Hydrogen at the focus of a hard half spheroid

Let r₁ and r₂ be the distances from z = −1 and z = 1 on the axis. An electron is kept to r₁ + r₂ < 10 and z > 0, with ψ = 0 on the boundary and H = −½∇² − 1/r₂, in atomic units. Enclose E, the lowest level with L_z = 1, in the 3D continuum.

Bounds are rounded outwards (lower ones down, upper ones up), as are the least and greatest ratios before they are added. Gaps come from the printed numbers.

Removing the wall gives E ≥ −1/8. The ball of radius 1 about the nucleus fits inside, so a local-energy bound in it gives E ≤ 8.224. The ball of radius 5 contains the cavity, so a local-energy bound in it gives E ≥ 0.0075.

With ξ, η = (r₁ ± r₂)/2 and ψ = (x + iy) f(ξ)g(η), 2r₁r₂(H − ε)ψ/ψ = α(ξ) + β(η), where
  αf = (1 − ξ²)f″ − 4ξf′ − (2εξ² + 2ξ)f,
  βg = (η² − 1)g″ + 4ηg′ + (2εη² − 2η)g.
For positive f and g that vanish at the wall, min α + min β ≥ 0 proves E ≥ ε, and max α + max β ≤ 0 proves E ≤ ε, since (H − ε)ψ/ψ then has one sign (Barta). Put ξ = 1 + 4t in f and η = 1 − t in g, with derivatives in t from now on. When a quotient's numerator and denominator are expanded in t^j(1 − t)^(n − j), it is a weighted mean of the ratios of their coefficients.

At ε = 0.24:
  αf = −(½t + t²)f″ − (1 + 4t)f′ − (2.48 + 11.84t + 7.68t²)f, and a finite α needs f″(1) = −(10/3)f′(1),
  f = (1 − t)(24 + 31t − 69t² + 34t³ − 5t⁴) = 24 + 7t − 100t² + 103t³ − 39t⁴ + 5t⁵,
  α = (−66.52 − 96.04t + 266.76t² − 322.44t³ + 339.76t⁴ − 201.92t⁵ + 38.4t⁶)/(24 + 31t − 69t² + 34t³ − 5t⁴),
  with ratios −66.52/24 ≈ −2.772, −495.16/175 ≈ −2.829, −1211.24/446 ≈ −2.716, −1546.2/548 ≈ −2.822, −985.2/353 ≈ −2.791, −302/115 ≈ −2.626, −42/15 ≈ −2.800.
  βg = −(2t − t²)g″ − (4 − 4t)g′ − (1.52 − 1.04t − 0.48t²)g, and a finite β needs g″(1) = 0,
  g = (1 − t)(24 − 3t + t² − t³ + t⁴) = 24 − 27t + 4t² − 2t³ + 2t⁴ − t⁵,
  β = (71.52 − 18.48t + 46.88t² − 74.88t³ + 37.92t⁴ + 0.56t⁵ + 0.48t⁶)/(24 − 3t + t² − t³ + t⁴),
  with ratios 71.52/24 ≈ 2.980, 410.64/141 ≈ 2.912, 1027.28/346 ≈ 2.969, 1358.24/453 ≈ 2.998, 982.56/334 ≈ 2.942, 376/132 ≈ 2.848, 64/22 ≈ 2.909.
Since −2.83 + 2.84 > 0, E ≥ 0.24.

At ε = 0.27:
  αf = −(½t + t²)f″ − (1 + 4t)f′ − (2.54 + 12.32t + 8.64t²)f,
  f = (1 − t)(13 + 21t − 41t² + 18t³ − 2t⁴) = 13 + 8t − 62t² + 59t³ − 20t⁴ + 2t⁵,
  α = (−41.02 − 67.5t + 145.1t² − 172.04t³ + 217.56t⁴ − 130.88t⁵ + 17.28t⁶)/(13 + 21t − 41t² + 18t³ − 2t⁴),
  with ratios −41.02/13 ≈ −3.1554, −313.62/99 ≈ −3.1679, −807.7/259 ≈ −3.1185, −1087.04/324 ≈ −3.3551, −718.26/211 ≈ −3.4041, −215.1/69 ≈ −3.1174, −31.5/9 ≈ −3.5000.
  βg = −(2t − t²)g″ − (4 − 4t)g′ − (1.46 − 0.92t − 0.54t²)g,
  g = (1 − t)(13 − t − t² + t³) = 13 − 14t + 2t³ − t⁴,
  β = (37.02 + 13.42t − 40.44t² + 25.08t³ + 0.38t⁴ + 0.54t⁵)/(13 − t − t² + t³),
  with ratios 37.02/13 ≈ 2.8477, 198.52/64 ≈ 3.1019, 383.44/125 ≈ 3.0675, 354.48/122 ≈ 2.9056, 168/60 ≈ 2.8000, 36/12 ≈ 3.0000.
Since −3.117 + 3.102 < 0, E ≤ 0.27.

Polynomials fitted to flatten α and β do better, and are checked exactly. Numerical solutions guide the fits and each ε. The ranges are taken at ε ≈ E, and gaps are relative to the rise 0.377 above the free level. Degrees 2 and 3 gave no enclosure.
degree | range of α | range of β | lower | upper | relative gap | seconds
4 | 0.51 | 0.14 | 0.227 | 0.277 | 0.13 | 0.2
6 | 0.014 | 0.0067 | 0.2515 | 0.2531 | 0.0042 | 0.1
8 | 0.0018 | 3.0e-4 | 0.25220 | 0.25236 | 4.2e-4 | 0.2
11 | 4.4e-5 | 2.5e-6 | 0.2522772 | 0.2522806 | 9.0e-6 | 0.2
15 | 3.3e-7 | 3.5e-9 | 0.252278837 | 0.252278861 | 6.4e-8 | 0.3
α and β approach the separation constants −2.961 and 2.961 (uncertified).

Scaling the wall and both foci together:
focus's z | lower | upper
0.7 | 0.78795 | 0.78796
0.9 | 0.36730 | 0.36731
1 | 0.25227 | 0.25228
1.4 | 0.03257 | 0.03258